A sum of squares for the XXZ model on the complete bipartite graph of 2 + 3 sites

Each site has a spin ½ with Pauli matrices X, Y, Z, and a string is a product of these. Enclose the lowest eigenvalue E₀ of
  H = −3X₁X₃ − 3Y₁Y₃ − 3X₁X₄ − 3Y₁Y₄ − 3X₁X₅ − 3Y₁Y₅ − 3X₂X₃ − 3Y₂Y₃ − 3X₂X₄ − 3Y₂Y₄ − 3X₂X₅ − 3Y₂Y₅ − 2Z₁Z₃ − 2Z₁Z₄ − 2Z₁Z₅ − 2Z₂Z₃ − 2Z₂Z₄ − 2Z₂Z₅

Giving each term its own lowest eigenvalue, E₀ ≥ −48. The aim is to write the energy as a constant plus squares A†A, whose means cannot be negative. H is unchanged by the site permutations (3 4 5), (1 2) and (3 4). Average the ground state over the group that these generate, and write ≃ between operators that then have equal means. Then H ≃ −18X₁X₃ − 18Y₁Y₃ − 12Z₁Z₃. In A†A, two strings with real coefficients leave a cross term only if they commute, and a relative factor i reverses that. Take
  A₁ = 2 − 4Y₁Y₃ − 2Y₁Y₄ + 2Y₁Y₅ + Z₂Z₃ − 2iY₁Z₂X₄ − 3iY₁Z₃X₄
    A₁†A₁ = 42 − 16Y₁Y₃ − 8Y₁Y₄ + 8Y₁Y₅ + 16Z₂Z₃ + 16Y₃Y₄ − 16Y₃Y₅ − 24X₃X₄ − 8Y₄Y₅ − 4Y₁Z₂Z₃Y₄ + 8Z₂Z₄ + 12Z₃Z₄ + 4Y₁Z₂Z₃Y₅ ≃ 42 − 16Y₁Y₃ + 24Z₁Z₃ − 8Y₃Y₄ − 24X₃X₄ + 12Z₃Z₄
  A₂ = 7Y₃ + Y₅ − 8Y₂ − 6iZ₂X₃ + 6iX₂Z₃ − iX₂Z₄ − 2iZ₂X₅
    A₂†A₂ = 191 + 14Y₃Y₅ − 184Y₂Y₃ − 180Z₂Z₃ − 180X₂X₃ − 16Y₂Y₅ − 4Z₂Z₅ + 16Z₂Z₄ − 32X₂X₅ + 24X₃X₅ − 12Z₃Z₄ ≃ 191 + 14Y₃Y₄ − 200Y₁Y₃ − 168Z₁Z₃ − 212X₁X₃ + 24X₃X₄ − 12Z₃Z₄
Let W = A₁†A₁ + A₂†A₂, and compare it with the energy term by term:
operator | coefficient in W | in 12H
X₁X₃ | −212 | −216
Y₁Y₃ | −16 − 200 = −216 | −216
Z₁Z₃ | 24 − 168 = −144 | −144
Y₃Y₄ | −8 + 14 = 6 | 0
X₃X₄ | −24 + 24 = 0 | 0
Z₃Z₄ | 12 − 12 = 0 | 0
1 | 42 + 191 = 233 | 0
So 12H ≃ W − 233 − 4X₁X₃ − 6Y₃Y₄. As ⟨W⟩ ≥ 0 and no string's mean exceeds 1 in size, E₀ ≥ (−233 − 4 − 6)/12 = −81/4 = −20.25.

For an upper bound, take the uniform mixture with Y₁Y₃ = Y₂Y₃ = Y₁Y₄ = Y₂Y₅ = 1. Only products of the fixed strings have nonzero means, so ⟨X₁X₃⟩ = ⟨X₁X₄⟩ = ⟨X₁X₅⟩ = ⟨X₂X₃⟩ = ⟨X₂X₄⟩ = ⟨X₂X₅⟩ = ⟨Z₁Z₃⟩ = ⟨Z₁Z₄⟩ = ⟨Z₁Z₅⟩ = ⟨Z₂Z₃⟩ = ⟨Z₂Z₄⟩ = ⟨Z₂Z₅⟩ = 0, ⟨Y₁Y₅⟩ = ⟨Y₂Y₄⟩ = 1. This gives ⟨H⟩ = −3 − 3 − 3 − 3 − 3 − 3 = −18.

Hence −20.25 ≤ E₀ ≤ −18, a gap of 13% of the trial energy's depth below the spectrum's mean (at 0). Numerically (uncertified) E₀ ≈ −19.2780, so the upper bound has 57% of the slack. Of the unrounded lower bound's slack in the ground state, in shares rounded to add up, the squares in turn hold 53%, 12%, and the leftover terms 35%.